Quantum Max Cut on a graph with 7 vertices and 15 edges

On 7 qubits, hᵢⱼ = (1 − SWAPᵢⱼ)/2 projects on a singlet. Bound the top eigenvalue λ of Σ hᵢⱼ over the 15 edges 1–2, 1–3, 1–7, 2–3, 2–5, 2–6, 3–4, 3–5, 3–6, 3–7, 4–5, 4–6, 5–6, 5–7, 6–7.

Bounds are rounded outwards (lower ones down, upper ones up). Percentages come from the printed bounds, and the share of λ that the matching achieves is rounded down.

Any state's score bounds λ from below. A maximum cut, {1,3,5,6} | {2,4,7}, misses 1–3, 3–5, 3–6, 5–6, and scores 11/2 as a product state. Singlets on the matching 2–6, 3–4, 5–7 leave 1/4 on the other edges, and score 3 + 12/4 = 6.

From above, a star of d edges has Σh ≤ (d+1)/2, so the positive parts of 2⟨h⟩ − 1 form a fractional matching. Its dual, yᵢ + yⱼ ≥ 1 with y = 1/2 on every vertex, gives λ ≤ (15 + 3.5)/2 = 9.25.

Squares of Hermitian operators are nonnegative, and expand by h² = h and {hᵢⱼ, hᵢₖ} = (hᵢⱼ + hᵢₖ − hⱼₖ)/2. Images are under the 4 symmetries generated by (5 6) and (2 7).
  (9 − 5h₁₂ − 3h₂₃ − 4(h₂₅ + h₂₆))² = 81 − 37.5h₁₂ − 25.5h₂₃ − 32(h₂₅ + h₂₆) − 7.5h₁₃ − 10(h₁₅ + h₁₆) − 6(h₃₅ + h₃₆) − 8h₅₆, weight 5, 2 images
  (2 − (h₃₄ + h₄₅ + h₄₆))² = 4 − 2(h₃₄ + h₄₅ + h₄₆) − 0.5(h₃₅ + h₃₆ + h₅₆), weight 8
  (5 − 2(h₂₅ + h₃₅ + h₅₇) − 3(h₄₅ + h₅₆))² = 25 − 6(h₂₅ + h₃₅ + h₅₇) − 7.5(h₄₅ + h₅₆) − 2(h₂₃ + h₂₇ + h₃₇) − 3(h₂₄ + h₂₆ + h₃₄ + h₃₆ + h₄₇ + h₆₇) − 4.5h₄₆, weight 16, 2 images
  (3 − 2(h₁₂ + h₁₃ + h₂₃))² = 9 − 6(h₁₂ + h₁₃ + h₂₃), weight 19, 2 images
  (3 − 2(h₃₄ + h₃₅ + h₄₅))² = 9 − 6(h₃₄ + h₃₅ + h₄₅), weight 16, 2 images
The weighted sum is ≥ 0, with constant 2×5×81 + 8×4 + 2×16×25 + 2×19×9 + 2×16×9 = 2272. Dropping non-edges, each coefficient of −h should reach 304:
  1–2, 1–7: 5×37.5 + 19×6 = 301.5, short by 2.5 each
  1–3: 2×5×7.5 + 2×19×6 = 303, short by 1
  2–3, 3–7: 5×25.5 + 2×16×2 + 19×6 = 305.5
  2–5, 2–6, 5–7, 6–7: 5×32 + 16×6 + 16×3 = 304
  3–4: 8×2 + 2×16×3 + 2×16×6 = 304
  3–5, 3–6: 2×5×6 + 8×0.5 + 2×16×6 + 16×3 = 304
  4–5, 4–6: 8×2 + 16×7.5 + 16×4.5 + 16×6 = 304
  5–6: 2×5×8 + 8×0.5 + 2×16×7.5 = 324
Since h ≤ 1, λ ≤ (2272 + 6)/304 < 7.4935.

Diagonalization certifies 7.07066 ≤ λ ≤ 7.07067. Measured from the lower end, the stars are 31% off and these squares 6.0%. At level k of a hierarchy, a semidefinite program finds the best sum of squares of degree-k polynomials in Paulis or swaps:
  Pauli level 1 (12 moments): λ ≤ 9.4636, 34% off
  swap level 1 (53 moments): λ ≤ 7.1887, 1.7% off
  Pauli level 2 (53 moments): λ ≤ 7.1648, 1.3% off
  swap level 2 (89 moments, 0.3 s): λ ≤ 7.07067, <0.001% off

Uncertified ⟨h⟩ at swap level 1 (in brackets, the top eigenstate), for one edge of each symmetry class: 0.62 (0.51) on 1–2, 0.45 (0.55) on 1–3, 0.31 (0.35) on 2–3, 0.62 (0.63) on 2–5, 0.50 (0.55) on 3–4, 0.31 (0.35) on 3–5, 0.59 (0.51) on 4–5, 0.07 (0.00) on 5–6. The relaxation puts 7.719 on the 21 pairs within {1…7}, where a total spin ≥ 1/2 allows (7 − 1)(7 + 3)/8 = 7.5. That constraint alone gives 7.0818, closing 91% of the gap.

Total spin 7/2 scores 0. For each lower total spin S, the top eigenvalue, and its bound from swap level 1 with ⟨hS²⟩ = S(S+1)⟨h⟩ imposed:
  S = 5/2, irrep [6,1], dimension 7 − 1 = 6: 3.5; bound 3.501
  S = 3/2, irrep [5,2], dimension 21 − 7 = 14: x/2 ≈ 5.781, where x² − 19x + 86 = 0; bound 5.781
  S = 1/2, irrep [4,3], dimension 35 − 21 = 14: x/2 ≈ 7.071, where x³ − 34x² + 377x − 1360 = 0; bound 7.073
Only S = 1/2 has a bound reaching λ.

By the printed squares alone, the matching achieves 6/7.4935 ≥ 80.0% of λ.